Cutting a benzenoid C₃₀H₁₈ hydrocarbon of seven rings into fragments: lower bounds in the extended Hubbard model

The molecule is C₃₀H₁₈, with the SMILES c1ccc2c(c1)c1ccccc1c1cc3c4ccccc4c4ccccc4c3cc21. Its 30 carbons, numbered in that order, have one π orbital each, and the 36 bonds are 1–2–3–4–5–6, 7–8–…–30, 1–6, 4–30, 5–7, 7–12, 13–30, 15–28, 16–21 and 22–27. The Hamiltonian is H = −t Σ hᵢⱼ + U Σ nᵢ↑nᵢ↓ + V Σ (nᵢ − 1)(nⱼ − 1), where hᵢⱼ = Σσ (c†ᵢσ cⱼσ + h.c.) hops along a bond. Here t = 1, U = 12 and V = 1 on the bonds, so energies are in units of t.

We bound E₀, the lowest energy of this finite lattice model with 30 π electrons, using interacting pieces of at most six atoms.

Bounds are rounded outwards (lower ones down, upper ones up). Gaps and percentages come from the printed numbers.

From above, the best determinant found, which breaks spin symmetry with |n↑ − n↓| up to 0.97, gives −6.459 and a matrix-product state of bond dimension 300 gives E₀ ≤ −8.362, with a hopping energy of −16.2. For a lower bound, put xᵢ = nᵢ − 1 and qᵢ = xᵢ²/2. Since Σxᵢ = 0, the on-site terms equal 12Σqᵢ. If H is cut into pieces, E₀ is at least the sum of their lowest eigenvalues, each taken over all electron numbers N and spins S (Anderson's bound).

Start with the stars (an atom and its neighbours). Each term is shared equally among those of the 30 pieces that contain it. Like pieces share a row.

piece | how many | N, S | energy ≥
−(1/2)(h₁₂ + h₂₃) + 4(q₁ + q₂ + q₃) + (1/2)(x₁x₂ + x₂x₃) | 8 | 3, 1/2 | −0.3966
−(1/2)(h₁₆ + h₅₆) + 4(q₁ + q₆) + 3q₅ + (1/2)(x₁x₆ + x₅x₆) | 8 | 3, 1/2 | −0.4258
−(1/2)(h₃₄ + h₄₅ + h₄,₃₀) + 4q₃ + 3(q₄ + q₅ + q₃₀) + (1/2)(x₃x₄ + x₄x₅ + x₄x₃₀) | 12 | 4, 1 | −0.6560
−(1/2)(h₁₃,₁₄ + h₁₄,₁₅) + 3(q₁₃ + q₁₅) + 4q₁₄ + (1/2)(x₁₃x₁₄ + x₁₄x₁₅) | 2 | 3, 1/2 | −0.4534

So E₀ ≥ −8×0.3966 − 8×0.4258 − 12×0.6560 − 2×0.4534 = −15.3580. The pieces' ground states disagree: ⟨h₃₄⟩ is 0.66 in {3, 4, 5, 30} but 0.88 in {2, 3, 4} (the symmetry-averaged trial state has 0.46), and ⟨q₁₃⟩ is 0.032 in {13, 14, 15} but 0.088 in {12, 13, 14, 30} (the trial state has 0.027). Moving a little of a term to the piece where it contributes the higher energy raises the sum.

The next table tunes the shares, then adds a free-electron piece that spans the whole graph (its minimum is −Σ|one-electron levels|), and then lets overlapping pieces trade terms Sᵢ·Sⱼ, xᵢxⱼ and longer hops that cancel in the sum.

pieces | how many | atoms in each | equal | tuned | free piece | trades | gap/hopping energy | seconds
bonds | 36 | 2 | −30.36 | −29.83 | −27.69 | −27.69 | 119% | 2.2
stars | 30 | 3–4 | −15.36 | −10.73 | −10.73 | −10.70 | 14% | 5.1
connected triples | 54 | 3 | −17.40 | −13.43 | −13.43 | −13.39 | 31% | 6.3
hexagons | 7 | 6 | −12.62 | −12.17 | −12.17 | −12.15 | 23% | 10
connected sets of four | 96 | 4 | −16.51 | −10.26 | −10.26 | −9.96 | 9.9% | 66
bonds with all their neighbours | 36 | 4–6 | −14.19 | −9.65 | −9.65 | −9.37 | 6.2% | 54

For the bonds with all their neighbours, the three steps remove 78%, 0% and 5% of the equal shares' gap. The stars end above the hexagons, although the latter have up to six atoms.

Here is a whole certificate on the bonds with all their neighbours, with the shares from the column “tuned” rounded. Copies are images under the symmetries of H. A piece's slack is its mean in the symmetry-averaged trial state less its bound.

piece | copies | N, S | energy ≥ | slack
−0.26(h₁₂ + h₃₄) − 0.54h₂₃ + 0.37q₁ + 6.18q₂ + 5.59q₃ − 0.07q₄ + 0.44x₁x₂ + 0.21x₂x₃ − 0.04x₃x₄ | 4 | 4, 0 | −0.296 | 0.027
−0.46h₁₂ − 0.26h₁₆ − 0.24h₂₃ + 5.4q₁ + 5.25q₂ + 0.09q₃ + 0.21q₆ + 0.39x₁x₂ + 0.05x₁x₆ + 0.15x₂x₃ | 4 | 4, 0 | −0.269 | 0.022
−0.28h₁₂ − 0.52h₁₆ − 0.22h₅₆ + 6.03q₁ + 0.36q₂ − 0.07q₅ + 5.33q₆ + 0.17x₁x₂ + 0.23x₁x₆ + 0.22x₅x₆ | 4 | 3, 1/2 or 5, 1/2 | −0.285 | 0.026
−0.22h₁₆ − 0.24h₄₅ − 0.52h₅₆ − 0.23h₅₇ + 0.2q₁ + 0.19q₄ + 5.15q₅ + 5.98q₆ + 0.17q₇ + 0.72x₁x₆ + 0.11x₄x₅ + 0.1x₅x₆ + 0.17x₅x₇ | 4 | 5, 1/2 | −0.322 | 0.046
−0.22(h₂₃ + h₄,₃₀) − 0.5h₃₄ − 0.23h₄₅ + 0.21q₂ + 5.88q₃ + 4.98q₄ + 0.19q₅ + 0.15q₃₀ + 0.64x₂x₃ + 0.06x₃x₄ + 0.16x₄x₅ + 0.22x₄x₃₀ | 4 | 5, 1/2 | −0.309 | 0.043
−0.12h₃₄ − 0.31h₄₅ − 0.1h₄,₃₀ − 0.15h₅₆ − 0.14h₅₇ + 0.23q₃ + 3.29q₄ + 3.49q₅ + 0.27q₆ + 0.08q₇ + 0.01q₃₀ + 0.5x₃x₄ + 0.02x₄x₅ + 0.47x₄x₃₀ + 0.31x₅x₆ + 0.29x₅x₇ | 4 | 6, 0 | −0.211 | 0.037
−0.12(h₃₄ + h₁₃,₃₀) − 0.11h₄₅ − 0.3h₄,₃₀ − 0.16h₂₉,₃₀ + 0.21q₃ + 3.25q₄ + 0.06q₅ + 0.03q₁₃ + 0.31q₂₉ + 3.26q₃₀ + 0.48x₃x₄ + 0.41x₄x₅ + 0.04x₄x₃₀ + 0.3x₁₃x₃₀ + 0.13x₂₉x₃₀ | 4 | 6, 0 | −0.210 | 0.039
−0.11(h₄₅ + h₅₆ + h₇₈ + h₇,₁₂) − 0.26h₅₇ + 0.04(q₄ + q₁₂) + 2.93(q₅ + q₇) + 0.21(q₆ + q₈) + 0.3(x₄x₅ + x₇x₁₂) + 0.37(x₅x₆ + x₇x₈) + 0.08x₅x₇ | 2 | 6, 0 | −0.179 | 0.034
−0.09(h₄,₃₀ + h₁₂,₁₃) − 0.11(h₁₃,₁₄ + h₂₉,₃₀) − 0.22h₁₃,₃₀ + 0.03(q₄ + q₁₂) + 2.47(q₁₃ + q₃₀) + 0.21(q₁₄ + q₂₉) + 0.25(x₄x₃₀ + x₁₂x₁₃) + 0.2(x₁₃x₁₄ + x₂₉x₃₀) + 0.1x₁₃x₃₀ | 2 | 6, 0 | −0.161 | 0.028
−0.29h₄,₃₀ − 0.27h₁₃,₃₀ − 0.17h₂₈,₂₉ − 0.56h₂₉,₃₀ + 0.29q₄ + 0.26q₁₃ − 0.04q₂₈ + 5.48q₂₉ + 5.86q₃₀ + 0.02x₄x₃₀ + 0.15x₁₃x₃₀ + 0.73x₂₈x₂₉ − 0.06x₂₉x₃₀ | 4 | 5, 1/2 | −0.344 | 0.055

So E₀ ≥ −4×0.296 − 4×0.269 − 4×0.285 − 4×0.322 − 4×0.309 − 4×0.211 − 4×0.210 − 2×0.179 − 2×0.161 − 4×0.344 = −9.664. The slacks of all copies add up to 1.304, which is this certificate's gap up to rounding, and 17% of that lies in the piece on {4, 13, 28, 29, 30} and its images. The best entry in the table of all the cuts gives −9.37 ≤ E₀ ≤ −8.362.